Bounds on the pair-binding energy of a 12-site piece of the triangular lattice in the attractive Hubbard model

The sites, with one orbital each, lie on a triangular grid:

       1
 2   3   4   5   6   7   8
   9      10  11      12

The 17 nearest-neighbour bonds are 2–3–…–8, 10–11, 1–3, 1–4, 2–9, 3–9, 4–10, 5–10, 5–11, 6–11, 7–12 and 8–12. The Hamiltonian is H = −t Σ hᵢⱼ + U Σ nᵢ↑nᵢ↓, where hᵢⱼ = Σσ (c†ᵢσ cⱼσ + h.c.) hops along a bond. Here t = 1 and U = −3, so energies are in units of t.

E(N) is the lowest energy of this finite lattice model with N electrons and any spin. We bound Δ = E(12) + E(10) − 2E(11).

Bounds are rounded outwards (lower ones down, upper ones up). Differences and percentages come from the printed numbers.

The one-electron levels are −3.1934, −2.4125, −2.0339, −1.0239, −0.2246, 0.6373, 1 (three times), 1.4353, 1.8963 and 1.9194, so 11 free electrons leave an open shell, with one in the orbital at 0.6373. Site by site, the frontier orbital is (0.42, −0.06, 0.10, −0.36, −0.34, −0.14, −0.24, 0.15, −0.06, 0.05, 0.66, 0.15) at 0.6373.

energy | N = 10 | N = 11 | N = 12 | second difference
free electrons | −17.7766 | −17.1393 | −16.5020 | 0.0000
least interaction energy | −15 | −15 | −18 | −3
best determinant found (upper bounds) | −24.524 | −25.058 | −26.624 | −1.032
Lanczos vector (upper bounds) | −25.839 | −26.327 | −27.853 | −1.038

The Lanczos vectors have spins 0, 1/2 and 0. To prove Δ < 0, a lower bound on E(11) must exceed the mean of its neighbours' upper bounds, −26.846. For each N we minimize ⟨H⟩ over moments for which ⟨A†B⟩ is a positive semidefinite matrix and ⟨A†(Σnᵢ − N)⟩ = 0, averaging over the four permutations of the sites that preserve H, and verify the dual solution in interval arithmetic. For N = 11 every multiplet has a member with total Sᶻ = ½, so that is fixed too. Rung 0 draws A and B from 1, cᵢσ, nᵢ, nᵢ↑nᵢ↓, cᵢ↑cᵢ↓ and the spins Sᵢ, and each later rung adds a family, all together with adjoints, spin-rotated images and i ↔ j.

rung | added | most moments | seconds | E(10) ≥ | E(11) ≥ | E(12) ≥ | Δ ≥ | Δ ≤
0 | – | 635 | 0.4 | −32.777 | −32.140 | −34.503 | −14.626 | 10.588
1 | nᵢ↓cᵢ↑ on the 12 sites | 913 | 0.7 | −26.535 | −27.453 | −29.074 | −2.955 | 1.214
2 | c†ⱼ↓cᵢ↑cᵢ↓ on the 17 bonds | 2469 | 11 | −26.419 | −27.157 | −28.720 | −2.485 | 0.622

No rung decides the sign of Δ, which the trial states put at −1.038. The last brackets on the three energies are 0.580, 0.830 and 0.867 wide, which makes that on Δ 3.107 wide, or 299% of the trial states' |Δ|.

Rung 2 gives these bounds when it is told less about the sector. With only the mean number fixed, it admits an equal mixture of 10 and 12 electrons, so no list of operators could prove Δ < 0.

rung 2 with | E(10) ≥ | E(11) ≥ | E(12) ≥ | Δ ≥ | Δ ≤
no condition on Sᶻ | −26.419 | −27.658 | −28.720 | −2.485 | 1.624
only ⟨Σnᵢ⟩ = N | −26.419 | −27.658 | −28.720 | −2.485 | 1.624

These are some of the last rung's uncertified moments, with the symmetry-averaged trial states' in brackets.

moment | N = 10 | N = 11 | N = 12
⟨n₁⟩ | 0.976 (1.091) | 1.099 (1.344) | 1.245 (1.473)
⟨n₂⟩ | 0.834 (0.825) | 0.909 (0.819) | 1.001 (0.831)
⟨n₃⟩ | 0.784 (0.715) | 0.808 (0.704) | 0.813 (0.696)
⟨n₄⟩ | 0.874 (0.783) | 0.958 (1.051) | 0.986 (1.076)
⟨n₅⟩ | 0.627 (0.564) | 0.669 (0.551) | 0.735 (0.703)
⟨n₆⟩ | 1.138 (1.407) | 1.166 (1.329) | 1.291 (1.399)
⟨n₇⟩ | 0.817 (0.711) | 0.920 (0.853) | 0.954 (0.867)
Σ⟨nᵢ↑nᵢ↓⟩ | 3.461 (3.218) | 3.891 (3.564) | 4.624 (4.377)

Around other electron numbers, rung 2 gives:

N | E(N) ≥ | E(N) ≤ | Δ ≥ | trial Δ | Δ ≤
7 | −20.714 | −20.296 | – | – | –
8 | −23.154 | −22.719 | 0.322 | 1.279 | 2.149
9 | −24.402 | −23.863 | −1.847 | −0.832 | 0.246
10 | −26.419 | −25.839 | 0.119 | 1.488 | 2.648
11 | −27.157 | −26.327 | −2.485 | −1.038 | 0.622
12 | −28.720 | −27.853 | −0.751 | 1.200 | 2.934
13 | −29.300 | −28.179 | −2.941 | −1.178 | 1.064
14 | −30.579 | −29.683 | −0.993 | 1.193 | 2.985
15 | −31.059 | −29.994 | – | – | –